Building the Kantorovich potential of three electrons on 8 sites of a Lieb lattice

A finite lattice model has three electrons, at most one per site. The sites are A (3,0), B (4,0), C (3,1), D (0,2), E (1,2), F (2,2), G (3,2), H (1,3):

        A B
        C
  D E F G
    H

The softened Coulomb pair energy 240/(r + 1) is rounded to w = 120, 99, 80, 74, 63, 60, 58, 52, 46, 44 at squared distances r² = 1, 2, 4, 5, 8, 9, 10, 13, 18, 20. The mean occupations are ρ = A 0.2, B 0.15, C 0.35, D 0.6, E 0.4, F 0.4, G 0.55, H 0.35. A plan is a mixture of configurations (lists of occupied sites) with these means, and V is the least mean repulsion of any plan. No quantum state with these occupations has less.

The pair energies are
    B   C  D   E   F   G   H
A 120 120 52  63  74  80  52
B      99 44  52  63  74  46
C         58  74  99 120  63
D            120  80  60  99
E                120  80 120
F                    120  99
G                         74

Given any potential u on the sites, call a configuration's repulsion minus its sum of u its net energy. If c is the lowest of the 56 net energies, averaging gives V ≥ c + Σ u_i ρ_i. Start from u = 0. The lowest configuration is BDG, so V ≥ c = 44 + 74 + 60 = 178.

If every lowest configuration has at most k electrons in a set S, but ρ(S) > k, raising u on S by δ gains δ(ρ(S) − k), until a fuller configuration ties. Each step scans many sets for an S with a large gain. It lists the configurations that are lowest, then one that ties with them soonest and its present net energy. A site written twice counts double, and is raised by 2δ.
1. S = CDEFGH has ρ = 2.65 but gets 2 from BDG. CDH has 3 there, at 220, so δ = 42. Now u = (0, 0, 42, 42, 42, 42, 42, 42), c = 94, V ≥ 205.3.
2. S = ACEFG has ρ = 1.9 but gets 1 from BDG, CDH. ADG has 2 there, at 192 − 42 − 42 = 108, so δ = 14. Now u = (14, 0, 56, 42, 56, 56, 56, 42), c = 80, V ≥ 217.9.
3. S = EFGH has ρ = 1.7 but gets 1 from ADG, BDG, CDH. DGH has 2 there, at 233 − 42 − 56 − 42 = 93, so δ = 13. Now u = (14, 0, 56, 42, 69, 69, 69, 55), c = 67, V ≥ 227.
4. S = EFH has ρ = 1.15 but gets at most 1 from ADG, BDG, CDH, DGH. CEH has 2 there, at 257 − 56 − 69 − 55 = 77, so δ = 10. Now u = (14, 0, 56, 42, 79, 79, 69, 65), c = 57, V ≥ 228.5.
5. S = ADEF has ρ = 1.6 but gets 1 from CDH, CEH, DGH. CDF has 2 there, at 237 − 56 − 42 − 79 = 60, so δ = 3. Now u = (17, 0, 56, 45, 82, 82, 69, 65), c = 54, V ≥ 230.3.
6. S = ABDEFH has ρ = 2.1 but gets 2 from CDF, CDH, CEH, DGH. BDF has 3 there, at 187 − 45 − 82 = 60, so δ = 6. Now u = (23, 6, 56, 51, 88, 88, 69, 71), c = 42, V ≥ 230.9.
7. S = EFG has ρ = 1.35 but gets at most 1 from BDF, CDF, CDH, CEH, DGH. AEG has 2 there, at 223 − 23 − 88 − 69 = 43, so δ = 1. Now u = (23, 6, 56, 51, 89, 89, 70, 71), c = 41, V ≥ 231.25.
8. S = DEEFFGH has ρ = 3.1 but gets 3 from AEG, BDF, BEG, CDF, CEH, DGH. EGH has 4 there, at 274 − 89 − 70 − 71 = 44, so δ = 3. Now u = (23, 6, 56, 54, 95, 95, 73, 74), c = 32, V ≥ 231.55.

The lowest configurations can now be mixed into ρ, and such a plan attains the bound:
probability | configuration | repulsion | sum of u
0.3 | CDF | 58 + 99 + 80 = 237 | 205
0.2 | AEG | 63 + 80 + 80 = 223 | 191
0.2 | DGH | 60 + 99 + 74 = 233 | 201
0.1 | BDF | 44 + 63 + 80 = 187 | 155
0.1 | EGH | 80 + 120 + 74 = 274 | 242
0.05 | BEG | 52 + 74 + 80 = 206 | 174
0.05 | CEH | 74 + 63 + 120 = 257 | 225
Hence V = 0.3·237 + 0.2·223 + 0.2·233 + 0.1·187 + 0.1·274 + 0.05·206 + 0.05·257 = 231.55, which is 98.58 below the mean field, Σ_{i<j} w_ij ρ_i ρ_j = 330.13. Relative to that 98.58, the gap was 54% initially, 14% after step 2, 3.1% after step 4, 0.66% after step 6 and 0.30% after step 7.

An error in the potential leaves the bound valid, at this price:
change | a lowest configuration | change in c | change in Σ u_i ρ_i | loss
u_D + 5 | BDF | −5 | 3 | 2
u_D − 5 | AEG | 0 | −3 | 3
u_E + 5 | AEG | −5 | 2 | 3
u_E − 5 | BDF | 0 | −2 | 2
u_C + 5 | CDF | −5 | 1.75 | 3.25
u_C − 5 | AEG | 0 | −1.75 | 1.75
u_A + 5 | AEG | −5 | 1 | 4
u_A − 5 | BDF | 0 | −1 | 1